Two electrons in Li₄¹⁰⁺, with neighbouring nuclei 0.4 bohr apart

Nuclei of charges 3, 3, 3 and 3 are fixed with the last three 0.4 bohr from the first, along perpendicular axes. In atomic units and in the continuum, an electron has h = −∇²/2 − Σ Zₖ/rₖ. Bound the lowest level E of H = h₁ + h₂ + 1/r₁₂.

Final and intermediate bounds are rounded outwards (lower ones down, upper ones up). Gaps come from the printed bounds.

1. The united atom. Sharing the kinetic energy and the repulsion as 1/4, 1/4, 1/4, 1/4 makes H an average of ions of charge 12. Their bare ground state has ⟨r₁₂⟩ = 35/192, so Bazley's projection gives E ≥ −144 + min(192/35, 54) = −4848/35 ≥ −138.52.

2. The two lowest levels e₁ and e₂ of h. With K = (κ² − ∇²)/2, each 1/rₖ is K/κ on e^(−κrₖ) and at most K/(2κ) on its K-orthogonal complement (Coulomb Sturmians). In K's inner product their normalized overlap is S = (1 + κd)e^(−κd) at distance d. So h's nth level is at least −κ²/2 if Σ Zₖ + λₙ ≤ 2κ, where λₙ is the nth largest eigenvalue of SₖₗZₗ.
At κ = 8.04, S is at most 0.1692 (d = 0.4) and 0.0588 (d = 0.4√2), and λ₁ is at most the largest row sum with the weights 1, 0.7, 0.7, 0.7:
nucleus 1: 3 + 6.3·0.1692 ≤ 4.066
nuclei 2, 3 and 4: 3 + (3·0.1692 + 4.2·0.0588)/0.7 ≤ 4.078
As 12 + 4.078 ≤ 2·8.04, e₁ ≥ −8.04²/2 ≥ −32.33.
At κ = 7.58, S, rounded up by less than 0.001, is 0.195 and 0.073, and by interlacing λ₂ is at most the largest absolute row sum after subtracting 0.194 from every S:
nucleus 1: 3·0.806 + 9·0.001 = 2.427
nuclei 2, 3 and 4: 3·0.806 + 3·0.001 + 6·0.122 = 3.153
As 12 + 3.153 ≤ 2·7.58, e₂ ≥ −28.73. Without repulsion, E ≥ −2·32.33 = −64.66.

3. Projecting on the unknown orbital. With Δ = e₂ − e₁, the dipole sum rule limits each coordinate's variance in h's ground state to 1/(2Δ), so ⟨r₁₂⟩ ≤ √(3/Δ) for two electrons in it. Bazley's bound 2e₁ + min(√(Δ/3), Δ) rises with both levels, so their lower bounds may stand in.
E ≥ −2·32.33 + min(√(3.6/3), 3.6) ≥ −63.57.

4. A trial state. Put both electrons in (1 + s)e^(−s) at the centre of charge, with s = 6r. Its kinetic energy is (3/14)·6², its self-repulsion is (5373/12544)·6, and its potential is 6·v(s), with v = 1/s − (1/s + 19/14 + 5s/7 + s²/7)e^(−2s).
Charge 3 at distance 0.4√(3/16): s ≤ 1.0393 and v ≥ 0.55984.
Charge 9 at distance 0.4√(11/16): s ≤ 1.9900 and v ≥ 0.43063.
So E ≤ (3/7)·6² − 12·(3·0.55984 + 9·0.43063) + (5373/12544)·6 ≤ −48.66.

Result: −63.57 ≤ E ≤ −48.66. Relative to the trial state's total binding, 48.66, the gaps are 185% (united atom), 32.9% (no repulsion) and 30.6% (sum rule). A Gaussian basis gives e₁ ≈ −26.66 and e₂ ≈ −16.24 (uncertified), with which step 3 would give −51.46.

Second case. Nuclei of charges 3, 3, 3 and 3 are fixed with the last three 0.6 bohr from the first, along perpendicular axes.

1. The united atom. As in the last case.

2. The two lowest levels e₁ and e₂ of h.
At κ = 7.67, S is at most 0.0562 (d = 0.6) and 0.0112 (d = 0.6√2), and λ₁ is at most the largest row sum with the weights 1, 0.65, 0.65, 0.65:
nucleus 1: 3 + 5.85·0.0562 ≤ 3.329
nuclei 2, 3 and 4: 3 + (3·0.0562 + 3.9·0.0112)/0.65 ≤ 3.327
As 12 + 3.329 ≤ 2·7.67, e₁ ≥ −7.67²/2 ≥ −29.42.
At κ = 7.54, S, rounded up by less than 0.001, is 0.060 and 0.013, and by interlacing λ₂ is at most the largest absolute row sum after removing nucleus 1:
nuclei 2, 3 and 4: 3 + 6·0.013 = 3.078
As 12 + 3.078 ≤ 2·7.54, e₂ ≥ −28.43. Without repulsion, E ≥ −2·29.42 = −58.84.

3. Projecting on the unknown orbital.
E ≥ −2·29.42 + min(√(0.99/3), 0.99) ≥ −58.27.

4. A trial state. Put both electrons in (1 + s)e^(−s) at the centre of charge, with s = 4.7r. Its kinetic energy is (3/14)·4.7², its self-repulsion is (5373/12544)·4.7, and its potential is 4.7·v(s), with v = 1/s − (1/s + 19/14 + 5s/7 + s²/7)e^(−2s).
Charge 3 at distance 0.6√(3/16): s ≤ 1.2211 and v ≥ 0.53530.
Charge 9 at distance 0.6√(11/16): s ≤ 2.3383 and v ≥ 0.38822.
So E ≤ (3/7)·4.7² − 9.4·(3·0.53530 + 9·0.38822) + (5373/12544)·4.7 ≤ −36.45.

Result: −58.27 ≤ E ≤ −36.45. Relative to the trial state's total binding, 36.45, the gaps are 280% (united atom), 61.4% (no repulsion) and 59.9% (sum rule). A Gaussian basis gives e₁ ≈ −20.34 and e₂ ≈ −14.30 (uncertified), with which step 3 would give −39.26.